Weighted Anderson clusters for the spin-½ Heisenberg isosceles triangular tube

Each cell n ∈ ℤ has spins aₙ, bₙ and cₙ of length ½ (ħ = 1), and

H = Σₙ [aₙ·aₙ₊₁ + bₙ·bₙ₊₁ + cₙ·cₙ₊₁ + 0.25 (aₙ·bₙ + bₙ·cₙ) + 0.75 aₙ·cₙ].

Bound the ground-state energy per cell, e, by sharing each coupling among its copies in a finite cluster, equally and then optimally.

Gaps come from the printed, rounded bounds.

If the translates of K add up to H, then e is at least K's lowest level. All bounds are verified and rounded outwards. On the consecutive sites a₁, b₁, c₁, a₂, b₂, c₂ (written a₁…c₂), equal shares give

K = a₁·a₂ + b₁·b₂ + c₁·c₂ + (1/8) (a₁·b₁ + a₂·b₂ + b₁·c₁ + b₂·c₂) + (3/8) (a₁·c₁ + a₂·c₂).

The sectors of K begin at −2.321 for total spin 0 (5 multiplets), −1.442 for 1 (9), −0.375 for 2 (5) and 1.0625 for 3 (1). So e ≥ −2.321.

On a₁…b₃, equal shares give

K = (1/2) (a₁·a₂ + a₂·a₃ + b₁·b₂ + b₂·b₃) + c₁·c₂ + (1/12) (a₁·b₁ + a₂·b₂ + a₃·b₃) + (1/8) (b₁·c₁ + b₂·c₂) + (3/8) (a₁·c₁ + a₂·c₂).

The sectors of K begin at −1.878 for total spin 0 (14 multiplets), −1.819 for 1 (28), −1.079 for 2 (20), −0.273 for 3 (7) and 1.0625 for 4 (1). So e ≥ −1.878.

The lowest multiplet has ⟨a₁·a₂⟩ = −0.51 and ⟨a₂·a₃⟩ = −0.44; ⟨b₁·b₂⟩ = −0.520 and ⟨b₂·b₃⟩ = −0.474; ⟨a₁·b₁⟩ = −0.30, ⟨a₂·b₂⟩ = −0.11 and ⟨a₃·b₃⟩ = −0.40; ⟨b₁·c₁⟩ = 0.036 and ⟨b₂·c₂⟩ = 0.008; ⟨a₁·c₁⟩ = −0.195 and ⟨a₂·c₂⟩ = −0.182. To first order, moving part of a positive coupling to a copy with a higher mean raises the level, though the joint optimum need not follow this for every copy. Optimizing and rounding gives

K = 0.5 a₁·a₂ + 0.5 a₂·a₃ + 0.5 b₁·b₂ + 0.5 b₂·b₃ + c₁·c₂ + 0.3 a₂·b₂ − 0.05 a₃·b₃ + 0.1 b₁·c₁ + 0.15 b₂·c₂ + 0.25 a₁·c₁ + 0.5 a₂·c₂.

The sectors of K begin at −1.830 for total spin 0, −1.838 for 1, −1.207 for 2, −0.324 for 3 and 1.0625 for 4. So e ≥ −1.838. This cluster's −1.835 in the table below uses the shares before rounding.

Matrix-product states of bond dimension χ give e ≤ −1.140 (χ = 2), −1.345 (χ = 4), −1.458 (χ = 8), −1.483 (χ = 16), −1.497 (χ = 32) and −1.500 (χ = 48). For 11 of the 25 clusters tried, picked by their results, the table has the lower bound with equal shares, that level's total spin, and the bound with optimized shares. A gap is the distance to −1.500 as a fraction of |e| ≈ 1.500.

cluster | spins | states | equal shares | total spin | gap | optimized | gap | time
a₁…c₂ | 6 | 64 | −2.321 | 0 | 55% | −2.321 | 55% | 0.02 s
b₁…b₃ | 7 | 128 | −2.074 | ½ | 38% | −2.073 | 38% | 0.03 s
a₁…b₃ | 8 | 256 | −1.878 | 0 | 25% | −1.835 | 22% | 0.06 s
b₁…a₄ | 9 | 512 | −1.666 | ½ | 11% | −1.646 | 9.7% | 0.1 s
a₁…a₄ | 10 | 1024 | −1.689 | 0 | 13% | −1.634 | 8.9% | 0.2 s
b₁…b₄ | 10 | 1024 | −1.686 | 1 | 12% | −1.645 | 9.7% | 0.2 s
c₁…c₄ | 10 | 1024 | −1.689 | 0 | 13% | −1.634 | 8.9% | 0.2 s
c₁…a₅ | 11 | 2048 | −1.684 | ½ | 12% | −1.631 | 8.7% | 0.2 s
a₁…c₄ | 12 | 4096 | −1.739 | 0 | 16% | −1.625 | 8.3% | 2 s
a₁…a₅ | 13 | 8192 | −1.687 | ½ | 12% | −1.603 | 6.9% | 2 s
a₁…b₅ | 14 | 16384 | −1.646 | 0 | 9.7% | −1.570 | 4.7% | 5 s

So −1.570 ≤ e ≤ −1.500. The lower bound comes from the row a₁…b₅, by a separate certificate that is not printed. Optimized, a₁…a₄ already beats the −1.646 of 14 spins with equal shares. On c₁…a₅ optimizing gains 0.053. With the rest kept equal, reweighting aₙ·aₙ₊₁, bₙ·bₙ₊₁ and cₙ·cₙ₊₁ alone recovers 89% of the unrounded gain; aₙ·bₙ and bₙ·cₙ alone, 1%; aₙ·cₙ alone, under 0.1% (separate gains need not add up).

On a₁…b₅, the rounded shares below, listed from left to right, prove e ≥ −1.571. This cluster's −1.570 in the table above uses the shares before rounding. At the optimum, some state of the lowest level gives all copies of a term one mean. The means are uncertified.

term | copies' means at equal shares | new shares | common mean at the optimum | trial state
aₙ·aₙ₊₁ | −0.52, −0.34, −0.40, −0.47 | 0.17, 0.37, 0.32, 0.14 | −0.415 | −0.385
bₙ·bₙ₊₁ | −0.60, −0.36, −0.42, −0.53 | 0.17, 0.33, 0.33, 0.17 | −0.464 | −0.440
cₙ·cₙ₊₁ | −0.56, −0.29, −0.58 | 0.21, 0.49, 0.3 | −0.437 | −0.385
aₙ·bₙ | −0.15, −0.07, −0.22, −0.10, −0.33 | 0, 0.09, 0.1, 0.06, 0 | −0.042 | −0.028
bₙ·cₙ | 0.03, 0.01, 0.06, 0.04 | 0.01, 0.08, 0.11, 0.05 | −0.031 | −0.028
aₙ·cₙ | −0.36, −0.28, −0.26, −0.28 | 0, 0.28, 0.37, 0.1 | −0.313 | −0.368

Periodic rings have the uncertified energies per cell −1.1243 for 3 cells (above [−1.570, −1.500]), −1.6243 for 4 (below) and −1.3868 for 5 (above).

With coupling J on aₙ·cₙ, the cluster a₁…b₃ has these rounded best shares. The upper bounds use χ ≤ 16.

J | equal-share bound | shares of aₙ·aₙ₊₁ | bₙ·bₙ₊₁ | aₙ·bₙ | bₙ·cₙ | aₙ·cₙ | e ≥ | e ≤
0.375 | −1.831 | 0.5, 0.5 | 0.5, 0.5 | 0, 0.3, −0.05 | 0.1, 0.15 | 0.1, 0.275 | −1.786 | −1.372
1.125 | −1.975 | 0.5, 0.5 | 0.5, 0.5 | 0, 0.25, 0 | 0.1, 0.15 | 0.3, 0.825 | −1.935 | −1.648
1.5 | −2.120 | 0.4, 0.6 | 0.5, 0.5 | 0, 0.25, 0 | 0.1, 0.15 | 0.4, 1.1 | −2.074 | −1.847
2.25 | −2.522 | 0.25, 0.75 | 0.5, 0.5 | 0, 0.25, 0 | 0, 0.25 | 0.5, 1.75 | −2.464 | −2.316